A particle in a polyomino of 14 squares with one partition

· · A · ·
B C D E ·
F G H I ·
J K L M N

A to N are unit squares. A wall of zero thickness stands between D and E. Bound the lowest eigenvalue λ of the continuum −∇² in the lettered region, with ψ = 0 on its walls. How much does λ rise when one square is removed?

Bounds, including those on each rise, are rounded outwards (lower ones down, upper ones up). Gaps and rises come from the printed bounds.

Enlarging the region lowers λ, so the enclosing 5×4 box gives λ ≥ π²(1/25 + 1/16) ≥ 1.011. Rounding it into a disc of the same area 14 also lowers it (Faber–Krahn), so λ ≥ 2.4048²π/14 ≥ 1.297. Along a wall-to-wall chord of length ℓ, the kinetic energy is at least π²/ℓ² per unit probability. Summed over the axis-parallel chords through a point, 1/ℓ² is 1/25 + 1/16 = 41/400 in L; 1/16 + 1/16 = 1/8 in H; 1/25 + 1/9 = 34/225 in J, K and M; 1/16 + 1/9 = 25/144 in D, F, G and I; 1/9 + 1/9 = 2/9 in B and C; 1/25 + 1 = 26/25 in N; and no less in A and E. So λ ≥ 41π²/400 ≥ 1.011.

The inscribed 3×3 rectangle BCDFGHJKL gives λ ≤ 2π²/9 ≤ 2.194. A better trial state mixes the normalized ground states of two rectangles, each extended by zero: u₁ on BCDFGHJKL (3×3, level 2.194) and u₂ on FGHIJKLM (4×2, level 3.085). Where they overlap, (∫uᵢuⱼ, ∫∇uᵢ·∇uⱼ) is (0.722, 1.24) for u₁u₂. These are rounded to the safe side, and ψ = 10u₁ + 3u₂ has ∫ψ² ≥ 152.32 and ∫|∇ψ|² ≤ 321.565, so λ ≤ 2.112.

Hersch's method gives each shared edge its own number p, and adds p∫ψ² over that edge to the energy on one side and −p∫ψ² on the other, which changes nothing in total. Each square then separates into intervals with these Robin coefficients at their ends (∞ at walls), and λ is at least the lowest square's level. The table gives each interval's two coefficients and its ground state, with rounded constants and coordinates measured within the square, and adds up the exact levels, each rounded down.

square | x ends: ground state | y ends: ground state | level ≥
A | (∞, ∞): sin(πx) | (−2.85, ∞): sinh(2.83(1−y)) | 9.869 − 8.011 = 1.858
B | (∞, −0.74): sin(0.861x) | (−0.61, ∞): sin(1.04(1−y)) | 0.740 + 1.082 = 1.822
C | (0.74, 0.02): cos(0.783x − 0.76) | (−0.56, ∞): sin(1.10(1−y)) | 0.612 + 1.209 = 1.821
D | (−0.02, ∞): sin(1.56(1−x)) | (−0.99, 2.85): sinh(0.776(1−y) + 0.28) | 2.427 − 0.603 = 1.824
E | (∞, ∞): sin(πx) | (−2.85, ∞): sinh(2.83(1−y)) | 9.869 − 8.011 = 1.858
F | (∞, −0.75): sin(0.845x) | (0.62, 0.61): cos(1.06y − 0.53) | 0.713 + 1.113 = 1.826
G | (0.75, 0.16): cos(0.883x − 0.70) | (0.58, 0.56): cos(1.02y − 0.52) | 0.780 + 1.039 = 1.819
H | (−0.16, 0.99): cos(0.722x + 0.22) | (0.52, 0.99): cos(1.14y − 0.43) | 0.521 + 1.303 = 1.824
I | (−0.99, ∞): sin(0.173(1−x)) | (0.28, 2.85): sin(1.34(1−y) + 0.44) | 0.029 + 1.790 = 1.819
J | (∞, −0.73): sin(0.876x) | (∞, −0.62): sin(1.03y) | 0.767 + 1.057 = 1.824
K | (0.73, 0.07): cos(0.816x − 0.73) | (∞, −0.58): sin(1.08y) | 0.665 + 1.159 = 1.824
L | (−0.07, 0.76): cos(0.717x + 0.097) | (∞, −0.52): sin(1.14y) | 0.514 + 1.309 = 1.823
M | (−0.76, 2.85): sinh(0.212(1−x) + 0.074) | (∞, −0.28): sin(1.37y) | −0.045 + 1.874 = 1.829
N | (−2.85, ∞): sinh(2.83(1−x)) | (∞, ∞): sin(πy) | −8.011 + 9.869 = 1.858

Hence λ ≥ 1.819, set by G and I. Subdividing tightens this. Each row below uses the optimal p on its grid for the lower bound, and Rayleigh–Ritz with piecewise biquadratic functions for the upper one. Graded parts grow as 1:3:5:… from both ends.

parts per side | numbers p | functions | lower | upper | gap/upper | time
1 | 18 | 37 | 1.823 | 1.926 | 5.3% | 20 ms
2 equal | 92 | 185 | 1.849 | 1.910 | 3.2% | 40 ms
4 equal | 408 | 817 | 1.870 | 1.903 | 1.7% | 60 ms
8 equal | 1712 | 3425 | 1.882 | 1.900 | 0.95% | 0.2 s
8 graded | 1712 | 3425 | 1.8897 | 1.8970 | 0.38% | 0.2 s
16 graded | 7008 | 14017 | 1.8940 | 1.8963 | 0.12% | 1.2 s

The certificate's 1.819 closes 87% of the gap between Faber–Krahn's 1.297 and the upper bound 1.8963.

Removing a square can only raise λ. The same method encloses the new level, here for seven of the squares, favouring the well-occupied ones, beside the (uncertified) probability that each held before. Rises are measured from [1.8940, 1.8963].

removed | probability | lower | upper | rise
B | 2.4% | 2.210 | 2.218 | 16% to 18%
C | 9.3% | 2.769 | 2.778 | 46% to 47%
F | 7.7% | 2.522 | 2.533 | 32% to 34%
G | 30% | 4.054 | 4.073 | 113% to 116%
H | 20% | 3.399 | 3.404 | 79% to 80%
I, which cuts off E | 2.7% | 2.148 | 2.150 | 13% to 14%
K | 10% | 2.987 | 3.002 | 57% to 59%